Ternary alloy on the close-packed bilayer: how to share the energy among clusters

The infinite close-packed bilayer consists of the integer points (x, y, z) with z = 0 or 1 and x − y ≡ z mod 3, with metric R² = x² + xy + y² + 2z². Each site holds an atom X, Y or Z. An X or Y has the energy −μ, and a pair of them has V, labelled by its symmetry class and species. Z has no energy.

class | R² | example | pairs per site
1 | 3 | (0,0,0) to (1,1,0), Δz = 0 | 3
1′ | 3 | (0,0,0) to (1,0,1), Δz = ±1 | 3/2

Bound the ground-state energy per site, E₀, for (V₁_XX, V₁_YY, V₁_XY, V₁′_XX, V₁′_YY, V₁′_XY, μ_X, μ_Y) = (3, 2, 1, 1, 2, 2, 12, 8), (8, 7, 3, 8, 6, 3, 15, 19) and (6, 1, 1, −6, 2, 3, 13, 12).

With θ and P the fractions of sites and of ordered pairs that hold those species, the energy per site is E = 3V₁_XX P₁_XX + 3V₁_YY P₁_YY + 6V₁_XY P₁_XY + (3/2)V₁′_XX P₁′_XX + (3/2)V₁′_YY P₁′_YY + 3V₁′_XY P₁′_XY − μ_X θ_X − μ_Y θ_Y. If a cluster's energy ε averages to E over its symmetry images, then E₀ ≥ min ε. Equal shares divide each coefficient by the number of such terms in the cluster. Optimized shares, from a linear program, move weight between terms that are congruent under the lattice's symmetries. Consistent marginals also allow differences of congruent products that are not in H, which average to zero too. Every bound is checked exactly on all states. The clusters need not be nested, and a site's letter also stands for its value.

sites | cluster | terms in θ_X, θ_Y, P₁_XX, P₁_YY, P₁_XY, P₁′_XX, P₁′_YY, P₁′_XY | states up to symmetry
4 | a (2,−1,0), b (0,0,0), c (1,1,0), d (1,0,1) | 4, 4, 3, 3, 6, 3, 3, 6 | 30
6 | a (0,0,0), b (1,1,0), c (−1,2,0), d (1,0,1), e (−1,1,1), f (0,2,1) | 6, 6, 6, 6, 12, 6, 6, 12 | 92
7 | a (0,0,0), b (1,1,0), c (−1,2,0), d (0,3,0), e (1,0,1), f (−1,1,1), g (0,2,1) | 7, 7, 8, 8, 16, 7, 7, 14 | 1215

The 4-site cluster can be checked by hand. The table below lists its states up to symmetry, with their sums of the terms in θ_X, θ_Y, P₁_XX, P₁_YY, P₁_XY, P₁′_XX, P₁′_YY, P₁′_XY, and their energies.
For (3, 2, 1, 1, 2, 2, 12, 8), equal shares for (θ_X, θ_Y, P₁_XX, P₁_YY, P₁_XY, P₁′_XX, P₁′_YY, P₁′_XY) are (−3, −2, 3, 2, 1, 1/2, 1, 1), which gives ε₁ ≥ −11/2. Adding (3/2)dˣ − (1/2)(aˣ + bˣ + cˣ) (aˣ is 1 if a holds X, and otherwise 0), which averages to 0, gives ε₁′ ≥ −9/2.
For (8, 7, 3, 8, 6, 3, 15, 19), equal shares are (−15/4, −19/4, 8, 7, 3, 4, 3, 3/2), which gives ε₂ ≥ −7. Adding (9/8)dˣ − (3/8)(aˣ + bˣ + cˣ) + (9/8)dʸ − (3/8)(aʸ + bʸ + cʸ), which averages to 0, gives ε₂′ ≥ −25/4.
For (6, 1, 1, −6, 2, 3, 13, 12), equal shares are (−13/4, −3, 6, 1, 1, −3, 1, 3/2), which gives ε₃ ≥ −10. Adding (25/4)dˣ − (25/12)(aˣ + bˣ + cˣ) − dʸ + (1/3)(aʸ + bʸ + cʸ) + (5/6)(aˣdʸ + bˣdʸ + cˣdʸ) − (5/6)(aʸdˣ + bʸdˣ + cʸdˣ), which averages to 0, gives ε₃′ ≥ −23/3.

abcd | sums of its terms | 2ε₁ | 2ε₁′ | 4ε₂ | 8ε₂′ | 4ε₃ | 3ε₃′
ZZZZ | 0, 0, 0, 0, 0, 0, 0, 0 | 0 | 0 | 0 | 0 | 0 | 0
ZZZX | 1, 0, 0, 0, 0, 0, 0, 0 | −6 | −3 | −15 | −21 | −13 | 9
ZZZY | 0, 1, 0, 0, 0, 0, 0, 0 | −4 | −4 | −19 | −29 | −12 | −12
ZZXZ | 1, 0, 0, 0, 0, 0, 0, 0 | −6 | −7 | −15 | −33 | −13 | −16
ZZXX | 2, 0, 0, 0, 0, 1, 0, 0 | −11 | −9 | −14 | −22 | −38 | −16
ZZXY | 1, 1, 0, 0, 0, 0, 0, 1 | −8 | −9 | −28 | −50 | −19 | −21
ZZYZ | 0, 1, 0, 0, 0, 0, 0, 0 | −4 | −4 | −19 | −41 | −12 | −8
ZZYX | 1, 1, 0, 0, 0, 0, 0, 1 | −8 | −5 | −28 | −50 | −19 | 3
ZZYY | 0, 2, 0, 0, 0, 0, 1, 0 | −6 | −6 | −26 | −46 | −20 | −17
ZXXZ | 2, 0, 1, 0, 0, 0, 0, 0 | −6 | −8 | 2 | −2 | −2 | −14
ZXXX | 3, 0, 1, 0, 0, 2, 0, 0 | −10 | −9 | 19 | 41 | −39 | −23
ZXXY | 2, 1, 1, 0, 0, 0, 0, 2 | −6 | −8 | −5 | −7 | −2 | −12
ZXYZ | 1, 1, 0, 0, 1, 0, 0, 0 | −8 | −9 | −22 | −50 | −21 | −21
ZXYX | 2, 1, 0, 0, 1, 1, 0, 1 | −11 | −9 | −15 | −27 | −40 | −19
ZXYY | 1, 2, 0, 0, 1, 0, 1, 1 | −8 | −9 | −23 | −43 | −23 | −23
ZYYZ | 0, 2, 0, 1, 0, 0, 0, 0 | −4 | −4 | −10 | −26 | −20 | −13
ZYYX | 1, 2, 0, 1, 0, 0, 0, 2 | −6 | −3 | −13 | −23 | −21 | 0
ZYYY | 0, 3, 0, 1, 0, 0, 2, 0 | −4 | −4 | −5 | −7 | −24 | −19
XXXZ | 3, 0, 3, 0, 0, 0, 0, 0 | 0 | −3 | 51 | 93 | 33 | 6
XXXX | 4, 0, 3, 0, 0, 3, 0, 0 | −3 | −3 | 84 | 168 | −16 | −12
XXXY | 3, 1, 3, 0, 0, 0, 0, 3 | 2 | −1 | 50 | 100 | 39 | 15
XXYZ | 2, 1, 1, 0, 2, 0, 0, 0 | −6 | −8 | 7 | 5 | −6 | −16
XXYX | 3, 1, 1, 0, 2, 2, 0, 1 | −8 | −7 | 30 | 60 | −37 | −23
XXYY | 2, 2, 1, 0, 2, 0, 1, 2 | −4 | −6 | 12 | 24 | −2 | −11
XYYZ | 1, 2, 0, 1, 2, 0, 0, 0 | −6 | −7 | −1 | −11 | −25 | −23
XYYX | 2, 2, 0, 1, 2, 1, 0, 2 | −7 | −5 | 12 | 24 | −38 | −19
XYYY | 1, 3, 0, 1, 2, 0, 2, 1 | −4 | −5 | 10 | 20 | −23 | −22
YYYZ | 0, 3, 0, 3, 0, 0, 0, 0 | 0 | 0 | 27 | 45 | −24 | −15
YYYX | 1, 3, 0, 3, 0, 0, 0, 3 | 0 | 3 | 30 | 60 | −19 | 0
YYYY | 0, 4, 0, 3, 0, 0, 3, 0 | 2 | 2 | 44 | 88 | −24 | −18

For (3, 2, 1, 1, 2, 2, 12, 8), take species Y where 3x + z ≡ 0, 7 mod 9; species X for 1, 6; otherwise species Z (6-site cell). Its moments (θ_X, θ_Y, P₁_XX, P₁_YY, P₁_XY, P₁′_XX, P₁′_YY, P₁′_XY) are (1/3, 1/3, 0, 0, 1/6, 1/9, 1/9, 1/9), so E₀ ≤ −9/2. The table gives a lowest state of each cluster under equal shares, and its lower bounds. Gaps, in brackets, are relative to the ordering energy (a uniformly random configuration’s energy minus this one’s), −19/6 + 9/2 = 4/3. Consistent marginals gain nothing over optimized shares on these clusters. An entry “same” repeats the bound to its left.

sites | lowest state | equal | optimized
4 | ZZXX | −11/2 (75%) | −9/2
6 | ZXYXYZ | −59/12 (31%) | same
7 | XZYXXZZ | −149/28 (62%) | −9/2

So E₀ = −9/2. On 4 sites equal shares pick ZZXX, which, averaged over the cluster's symmetries, gives ⟨aˣ⟩ = 1/3 but ⟨dˣ⟩ = 1, although these are congruent.

For (8, 7, 3, 8, 6, 3, 15, 19), take species Y at (0,0,0), (0,2,1); species X at (0,3,0), (2,1,1); otherwise species Z, with periods (2,2,0), (−2,4,0) (8-site cell). Its moments are (1/4, 1/4, 0, 0, 1/12, 0, 0, 1/12), so E₀ ≤ −25/4. Gaps, in brackets, are relative to the ordering energy, −1 + 25/4 = 21/4. Consistent marginals gain nothing over optimized shares on these clusters.

sites | lowest state | equal | optimized
4 | ZZXY | −7 (14%) | −25/4
6 | ZXYYXZ | −41/6 (11%) | same
7 | XZZYZYX | −409/56 (20%) | −25/4

So E₀ = −25/4. On 4 sites equal shares pick ZZXY, which gives ⟨aʸ⟩ = 0 but ⟨dʸ⟩ = 1.

For (6, 1, 1, −6, 2, 3, 13, 12), take species Z where 3x + y − z ≡ 0 mod 6; species Y for 2, 4; otherwise species X (12-site cell). Its moments are (1/2, 1/3, 1/6, 1/18, 2/9, 1/3, 1/9, 1/9), so E₀ ≤ −23/3. Gaps, in brackets, are relative to the ordering energy, −5 + 23/3 = 8/3. Consistent marginals gain nothing over optimized shares on these clusters.

sites | lowest state | equal | optimized
4 | ZXYX | −10 (88%) | −23/3
6 | ZXYXYZ | −25/3 (25%) | same
7 | ZXYYXYZ | −115/14 (21%) | −23/3

So E₀ = −23/3.

The linear programs for the two largest clusters took 0.04 s on 6 sites and 0.8 s on 7 sites.